Ground state of a quantum graph with one independent loop and nine Dirichlet ends

The wires are AI, CD, DE, EF, EG, FI, GJ, JK, JL, JM, CO, IO, KO, MO, MO of length 1; AB, AC, GH, KN, DO, FO, LO, LO of length 2. On each, the Hamiltonian is −d²/dx². At an end marked O, ψ = 0. At the vertices A to N, ψ is continuous and its outgoing slopes add up to zero. Bound the lowest level λ₁.

Bounds are rounded outwards (lower ones down, upper ones up), and the tabulated energies are rounded up. Gaps come from the printed bounds.

The total length is 31, and cutting AB, GH or KN would isolate a part from O, so rearrangement onto an interval with one free end gives λ₁ ≥ π²/3844 ≥ 0.00256.

The torsion function w solves −w″ = 1. Its vertex values, named after the vertices, obey Σ(own − neighbour's)/ℓ = Σℓ/2, summed over a vertex's wires, of lengths ℓ:

4A − B − C − 2I = 5
−A + B = 2
−A + 5C − 2D = 4
−2C + 5D − 2E = 4
−2D + 6E − 2F − 2G = 3
−2E + 5F − 2I = 4
−2E + 5G − H − 2J = 4
−G + H = 2
−2A − 2F + 6I = 3
−G + 4J − K − L − M = 2
−2J + 5K − N = 4
−2J + 4L = 5
−2J + 6M = 3
−K + N = 2

So (A, B, C, D, E, F, G, H, I, J, K, L, M, N) = (1787, 2331, 1099, 1310, 1632, 1342, 1836, 2380, 1179, 1224, 1020, 952, 544, 1564)/272.

wire | ℓ | w, with x from the first end | maximum | ∫w | ∫w²
AB | 2 | 1787/272 + 2x − x²/2 | 8.570 at B | 15.81 | 125.632
AC | 2 | 1787/272 − 9x/34 − x²/2 | 6.570 at A | 11.28 | 64.696
AI | 1 | 1787/272 − 59x/34 − x²/2 | 6.570 at A | 5.54 | 31.060
CD | 1 | 1099/272 + 347x/272 − x²/2 | 4.816 at D | 4.51 | 20.406
DE | 1 | 655/136 + 229x/136 − x²/2 | 6 at E | 5.49 | 30.274
EF | 1 | 6 − 77x/136 − x²/2 | 6 at E | 5.55 | 30.901
EG | 1 | 6 + 5x/4 − x²/2 | 27/4 at G | 155/24 | 41.758
FI | 1 | 671/136 − 27x/272 − x²/2 | 4.934 at F | 4.72 | 22.286
GH | 2 | 27/4 + 2x − x²/2 | 35/4 at H | 97/6 | 131.392
GJ | 1 | 27/4 − 7x/4 − x²/2 | 27/4 at G | 137/24 | 33.008
JK | 1 | 9/2 − x/4 − x²/2 | 9/2 at J | 101/24 | 17.758
JL | 1 | 9/2 − x/2 − x²/2 | 9/2 at J | 49/12 | 16.758
JM | 1 | 9/2 − 2x − x²/2 | 9/2 at J | 10/3 | 11.633
KN | 2 | 15/4 + 2x − x²/2 | 23/4 at N | 61/6 | 52.392
CO | 1 | 1099/272 − 963x/272 − x²/2 | 4.040 at C | 2.10 | 5.787
DO | 2 | 655/136 − 383x/272 − x²/2 | 4.816 at D | 5.48 | 18.941
FO | 2 | 671/136 − 399x/272 − x²/2 | 4.934 at F | 5.60 | 19.784
IO | 1 | 1179/272 − 1043x/272 − x²/2 | 4.335 at I | 2.25 | 6.632
KO | 1 | 15/4 − 13x/4 − x²/2 | 15/4 at K | 47/24 | 5.008
LO | 2 | 7/2 − 3x/4 − x²/2 | 7/2 at L | 25/6 | 10.767
LO | 2 | 7/2 − 3x/4 − x²/2 | 7/2 at L | 25/6 | 10.767
MO | 1 | 2 − 3x/2 − x²/2 | 2 at M | 13/12 | 1.508
MO | 1 | 2 − 3x/2 − x²/2 | 2 at M | 13/12 | 1.508

For a positive function, the least value of −w″/w is a lower bound (Barta), so λ₁ ≥ 1/max w ≥ 0.1142. As a trial state, w gives λ₁ ≤ ∫w/∫w² ≈ 130.91/710.66, at most 0.1843.

Grounding one more vertex (ψ = 0 there) gives a lowest level of at most λ₂. The new torsion function peaks at 8.054 for A, 8.438 for B, 7.974 for C, 7.225 for D, 7.070 for E, 7.103 for F, 7.726 for G, 8.233 for H, 7.917 for I, 8.195 for J, 8.445 for K, 8.453 for L, 8.498 for M and 8.524 for N. With E grounded it has A = 1379/272, B = 1923/272, C = 691/272, D = 247/136, F = 263/136, G = 159/52, H = 263/52, I = 771/272, J = 81/26, K = 159/52, L = 73/26, M = 20/13, N = 263/52 and peaks at B, so Barta gives λ₂ ≥ 0.141.

The energy of w is 130.91/710.66 ≈ 0.1842, and its variance is 31/710.66 − 0.1842² ≈ 0.00969. Temple's inequality needs λ₂ above that energy, so 0.141 is of no use with w. Each further step solves −v″ = w and replaces w by v. The table gives its energy and variance, and Temple's bound both with λ₂ ≥ 0.141 and with λ₂ ≥ 0.239, which an exact count of levels proves.

step | upper | variance | lower, with 0.141 | with 0.239 | smaller gap/upper | time so far
1 | 0.18422 | 0.00969 | no bound | 0.0073 | 96% | <1 ms
2 | 0.1743 | 0.000403 | no bound | 0.1680 | 3.6% | 3 ms
3 | 0.17292 | 7.5×10⁻⁵ | no bound | 0.1717 | 0.71% | 6 ms
4 | 0.17252 | 2.6×10⁻⁵ | no bound | 0.17212 | 0.23% | 10 ms

With the bound on λ₂ at 1.39 times the last energy, this converges slowly. On a wire of length ℓ, a solution of energy k² is fixed by its end values, which allows an exact count. The number of levels below k² is Σ⌊kℓ/π⌋ plus the number of negative Gaussian pivots of the vertex matrix with diagonal Σ cot kℓ and off-diagonals −1/sin kℓ.

Here every kℓ is below π, so only the pivots count.

k | pivots, A to N | count
0.4149 | 4.10, 0.467, 4.58, 4.11, 5.31, 4.30, 3.99, 0.454, 0.854, 4.20, 3.99, 2.10, 2.89, 0.0068 | 0
0.415 | 4.10, 0.467, 4.58, 4.11, 5.31, 4.30, 3.98, 0.454, 0.849, 4.18, 3.98, 2.09, 2.85, −0.0059 | 1

The count alone gives 0.172142 ≤ λ₁ ≤ 0.172225.